Bazley's projection for a perturbed oscillator in four dimensions

(a) A particle in four dimensions has H = −∇² + V with V = V₀ + P, V₀ = r²/4 and P = 6/(r² + 1) (ħ²/2m = 1). E₀ is its lowest energy with angular momentum ℓ = 1. Bound E₀ from below using only matrix elements of 1/P.
(b) As in (a), with V₀ = r².

Bounds are rounded outwards (lower ones down, upper ones up). Gaps and percentages come from the rounded numbers as printed.

(a) Writing ψ = rYf(r), with Y a spherical harmonic, makes f a radial function in 6 dimensions, with ∇²f = f″ + 5f′/r and weight r⁵.

With V₀ alone the levels are eₙ = (1/2)(4n + 6), so E₀ ≥ 3. As P > 0, Cauchy–Schwarz gives P ≥ Σ|φᵢ⟩(M⁻¹)ᵢⱼ⟨φⱼ| over the first few eigenfunctions, with Mᵢⱼ = (φᵢ, φⱼ/P). This leaves all other levels unmoved. Here 1/P = r²/6 + 1/6. In units of ‖φ₀‖², integrals are averages over e^(−r²/2), with ⟨rⁿ⁺²⟩/⟨rⁿ⟩ = n + 6.

Start with φ₀ = e^(−r²/4):
  M₀₀ = ⟨1/6 + r²/6⟩ = 1/6 + 1 = 7/6
The lowest level moves to 3 + 6/7 = 27/7, which is under e₁ = 5 and so bounds E₀.

Add φ₁ = (1 − r²/6)e^(−r²/4), of energy 5 and squared norm 1/3:
  M₀₁ = ⟨1/6 + 5r²/36 − r⁴/36⟩ = 1/6 + 5/6 − 4/3 = −1/3
  M₁₁ = ⟨1/6 + r²/9 − 11r⁴/216 + r⁶/216⟩ = 1/6 + 2/3 − 22/9 + 20/9 = 11/18
On this span the operator is diag(e) + M⁻¹diag(‖φ‖²) = [[261/65, 12/65], [36/65, 367/65]]. Its characteristic equation 65E² − 628E + 1467 = 0 has no root below 3.954, which is under e₂ = 7 and so bounds E₀.

Add φ₂ = (1 − r²/3 + r⁴/48)e^(−r²/4), of energy 7 and squared norm 1/6:
  M₀₂ = ⟨1/6 + r²/9 − 5r⁴/96 + r⁶/288⟩ = 1/6 + 2/3 − 5/2 + 5/3 = 0
  M₁₂ = ⟨1/6 + r²/12 − 61r⁴/864 + 7r⁶/576 − r⁸/1728⟩ = 1/6 + 1/2 − 61/18 + 35/6 − 10/3 = −2/9
  M₂₂ = ⟨1/6 + r²/18 − 37r⁴/432 + 5r⁶/216 − 31r⁸/13824 + r¹⁰/13824⟩ = 1/6 + 1/3 − 37/9 + 100/9 − 155/12 + 35/6 = 5/12
On this span the operator is diag(e) + M⁻¹diag(‖φ‖²) = [[3051/751, 180/751, 48/751], [540/751, 4385/751, 168/751], [288/751, 336/751, 5647/751]]. Its characteristic equation 751E³ − 13083E² + 73505E − 132597 = 0 has no root below 3.9683, which is under e₃ = 9 and so bounds E₀.

Upper bound. Take f = (1 + r²)φ with φ = e^(−r²/3), where the prefactor cancels the denominator of P. Averaging over the normalized φ², ⟨rⁿ⁺²⟩/⟨rⁿ⟩ = 3(n + 6)/4, so ⟨r²⟩ = 9/2, ⟨r⁴⟩ = 27 and ⟨r⁶⟩ = 405/2. Then
  norm = ⟨r⁴ + 2r² + 1⟩ = 27 + 9 + 1 = 37
  kinetic = ⟨4r⁶/9 − 16r⁴/9 + 16r²/9⟩ = 90 − 48 + 8 = 50
  potential = ⟨r⁶/4 + r⁴/2 + 25r²/4 + 6⟩ = 405/8 + 27/2 + 225/8 + 6 = 393/4
and E₀ ≤ (50 + 393/4)/37 = 593/148 < 4.0068.

So 3.9683 ≤ E₀ ≤ 4.0068, a gap of 4.0% of the shift that P causes (0.974). Numerically (uncertified) E₀ ≈ 3.97352. On the same scale the lower bounds 3.0000, 3.8571, 3.9540 and 3.9683 miss it by 100%, 12%, 2.0% and 0.54%, and the upper by 3.4%.

(b) With V₀ alone the levels are eₙ = 4n + 6, so E₀ ≥ 6. Here 1/P = r²/6 + 1/6. In units of ‖φ₀‖², integrals are averages over e^(−r²), with ⟨rⁿ⁺²⟩/⟨rⁿ⟩ = (n + 6)/2.

Start with φ₀ = e^(−r²/2):
  M₀₀ = ⟨1/6 + r²/6⟩ = 1/6 + 1/2 = 2/3
The lowest level moves to 6 + 3/2 = 15/2, which is under e₁ = 10 and so bounds E₀.

Add φ₁ = (1 − r²/3)e^(−r²/2), of energy 10 and squared norm 1/3:
  M₀₁ = ⟨1/6 + r²/9 − r⁴/18⟩ = 1/6 + 1/3 − 2/3 = −1/6
  M₁₁ = ⟨1/6 + r²/18 − 5r⁴/54 + r⁶/54⟩ = 1/6 + 1/6 − 10/9 + 10/9 = 1/3
On this span the operator is diag(e) + M⁻¹diag(‖φ‖²) = [[54/7, 2/7], [6/7, 78/7]]. Its characteristic equation 7E² − 132E + 600 = 0 has no root below 7.644, which is under e₂ = 14 and so bounds E₀.

Add φ₂ = (1 − 2r²/3 + r⁴/12)e^(−r²/2), of energy 14 and squared norm 1/6:
  M₀₂ = ⟨1/6 + r²/18 − 7r⁴/72 + r⁶/72⟩ = 1/6 + 1/6 − 7/6 + 5/6 = 0
  M₁₂ = ⟨1/6 − 25r⁴/216 + 5r⁶/108 − r⁸/216⟩ = 1/6 − 25/18 + 25/9 − 5/3 = −1/9
  M₂₂ = ⟨1/6 − r²/18 − 13r⁴/108 + r⁶/12 − 5r⁸/288 + r¹⁰/864⟩ = 1/6 − 1/6 − 13/9 + 5 − 25/4 + 35/12 = 2/9
On this span the operator is diag(e) + M⁻¹diag(‖φ‖²) = [[132/17, 6/17, 3/34], [18/17, 194/17, 6/17], [9/17, 12/17, 1015/68]]. Its characteristic equation 68E³ − 2319E² + 25444E − 89400 = 0 has no root below 7.6625, which is under e₃ = 18 and so bounds E₀.

Upper bound. Take f = (1 + r²)φ with φ = e^(−2r²/3), where the prefactor cancels the denominator of P. Averaging over the normalized φ², ⟨rⁿ⁺²⟩/⟨rⁿ⟩ = 3(n + 6)/8, so ⟨r²⟩ = 9/4, ⟨r⁴⟩ = 27/4 and ⟨r⁶⟩ = 405/16. Then
  norm = ⟨r⁴ + 2r² + 1⟩ = 27/4 + 9/2 + 1 = 49/4
  kinetic = ⟨16r⁶/9 − 16r⁴/9 + 4r²/9⟩ = 45 − 12 + 1 = 34
  potential = ⟨r⁶ + 2r⁴ + 7r² + 6⟩ = 405/16 + 27/2 + 63/4 + 6 = 969/16
and E₀ ≤ (34 + 969/16)/(49/4) = 1513/196 < 7.7194.

So 7.6625 ≤ E₀ ≤ 7.7194, a gap of 3.4% of the shift that P causes (1.67). Numerically (uncertified) E₀ ≈ 7.66822. On the same scale the lower bounds 6.0000, 7.5000, 7.6440 and 7.6625 miss it by 100%, 10%, 1.5% and 0.34%, and the upper by 3.1%.